Thermal correlation of the spin-½ XY antiferromagnet on the honeycomb lattice at T = 8

The infinite honeycomb lattice has sites A and B in each cell (x,y). The bonds are A–B, A–B(−1,0), A–B(0,−1) and their translates, where a bare letter means cell 0. Each site has Pauli matrices X, Y, Z, and H is the sum of XᵢXⱼ + YᵢYⱼ over bonds. Bound ⟨X₁X₂⟩, where spin 1 is on A and spin 2 is on B, in any equilibrium state at temperature T = 8 that has all of H's symmetries.

Bounds are rounded outwards (lower ones down, upper ones up), unless marked "about". Gaps come from the printed numbers.

In equilibrium no local operator a can lower the free energy, which gives the energy–entropy balance ⟨a†[H,a]⟩/T ≥ ⟨a†a⟩ ln(⟨a†a⟩/⟨aa†⟩). The right side is convex, and so at least its tangent (1 + t)⟨a†a⟩ − c⟨aa†⟩ whenever c ≥ eᵗ.

Number the nearby sites 3 = B(−1,0), 4 = B(0,−1), 5 = A(1,0), 6 = A(0,1). Then [H, X₁] = −2iZ₁Y₂ − 2iZ₁Y₃ − 2iZ₁Y₄ and [H, Z₁] = −2iY₁X₂ + 2iX₁Y₂ − 2iY₁X₃ + 2iX₁Y₃ − 2iY₁X₄ + 2iX₁Y₄, and so on. Symmetry, with complex conjugation, reduces the averages needed below to m₁ = ⟨X₁X₂⟩, m₂ = ⟨Z₁Z₂⟩ and m₃ = ⟨X₂X₃⟩. Each inequality is scaled to whole numbers.

For a lower bound:
a = X₁X₂ + Y₁Y₂ − Z₁Z₂ has ⟨a†a⟩ = 3 + 4m₁ − 2m₂, ⟨aa†⟩ = 3 + 4m₁ − 2m₂ and ⟨a†[H,a]⟩ = −32m₁ − 32m₃, and with t = 0, c = 1 gives −m₁ − m₃ ≥ 0.
a = X₂ − X₁ − iY₁Z₂ + iZ₁Y₂ has ⟨a†a⟩ = 4 − 8m₁ − 4m₂, ⟨aa†⟩ = 4 + 4m₂ and ⟨a†[H,a]⟩ = 8 − 48m₁ − 8m₂ + 32m₃, and with t = 1/2, c = 5/3 gives 5 + 18m₁ + 35m₂ + 12m₃ ≥ 0.
a = Z₂ − iX₁Y₂ + iY₁X₂ − Z₁ has ⟨a†a⟩ = 4 − 8m₁ − 4m₂, ⟨aa†⟩ = 4 + 8m₁ − 4m₂ and ⟨a†[H,a]⟩ = 16 − 64m₁ − 16m₂ + 32m₃, and with t = 1, c = 11/4 gives 5 + 30m₁ − 5m₂ + 4m₃ ≥ 0.
Added with weights 38, 1, 7, these make 40 + 190m₁ + 2m₃ ≥ 0. As no m exceeds 1 in size, m₁ ≥ −21/95, about −0.221.

For an upper bound:
a = X₁X₂ + Y₁Y₂ + Z₁Z₂ has ⟨a†a⟩ = 3 − 4m₁ − 2m₂, ⟨aa†⟩ = 3 − 4m₁ − 2m₂ and ⟨a†[H,a]⟩ = −32m₁ + 32m₃, and with t = 0, c = 1 gives −m₁ + m₃ ≥ 0.
a = X₂ − X₁ + iY₁Z₂ − iZ₁Y₂ has ⟨a†a⟩ = 4 + 4m₂, ⟨aa†⟩ = 4 − 8m₁ − 4m₂ and ⟨a†[H,a]⟩ = −8 − 32m₁ − 8m₂, and with t = −1/8, c = 23/26 gives −25 − 288m₁ − 209m₂ ≥ 0.
a = Z₂ + iX₁Y₂ − iY₁X₂ − Z₁ has ⟨a†a⟩ = 4 + 8m₁ − 4m₂, ⟨aa†⟩ = 4 − 8m₁ − 4m₂ and ⟨a†[H,a]⟩ = −16 − 64m₁ + 16m₂ − 32m₃, and with t = −1/4, c = 11/14 gives −13 − 142m₁ + 13m₂ − 28m₃ ≥ 0.
Added with weights 387, 1, 14, these make −207 − 2663m₁ − 27m₂ − 5m₃ ≥ 0. As no m exceeds 1 in size, m₁ ≤ −175/2663, about −0.066.

Imposing this for every a on k connected sites, at 12 equally spaced t up to ±0.6875, with stationarity and positive density matrices on k + 1 sites, is a semidefinite program. Gaps are relative to the size of a 14-site cluster's uncertified −0.12.
k | shapes of k sites | unknown averages | m₁ ≥ | m₁ ≤ | gap | time
1 | 1 | 2 | −1.000 | 0.002 | 835% | 0.1 s
2 | 1 | 4 | −0.201 | −0.078 | 103% | 0.1 s
3 | 1 | 31 | −0.168 | −0.094 | 62% | 0.6 s

At k = 3, the range is [−0.635, 0.635] without the balance inequalities, [−0.437, −0.094] with only the negative t, [−0.169, −0.079] with only the positive t, and [−0.173, −0.094] with four t up to ±0.5625. Leaving out stationarity changes neither end by as much as 0.001. At other temperatures, with the t spaced to suit, it is [−0.034, −0.029] at T = 32, [−0.072, −0.054] at T = 16, [−0.414, −0.141] at T = 4 and [−0.632, −0.181] at T = 2.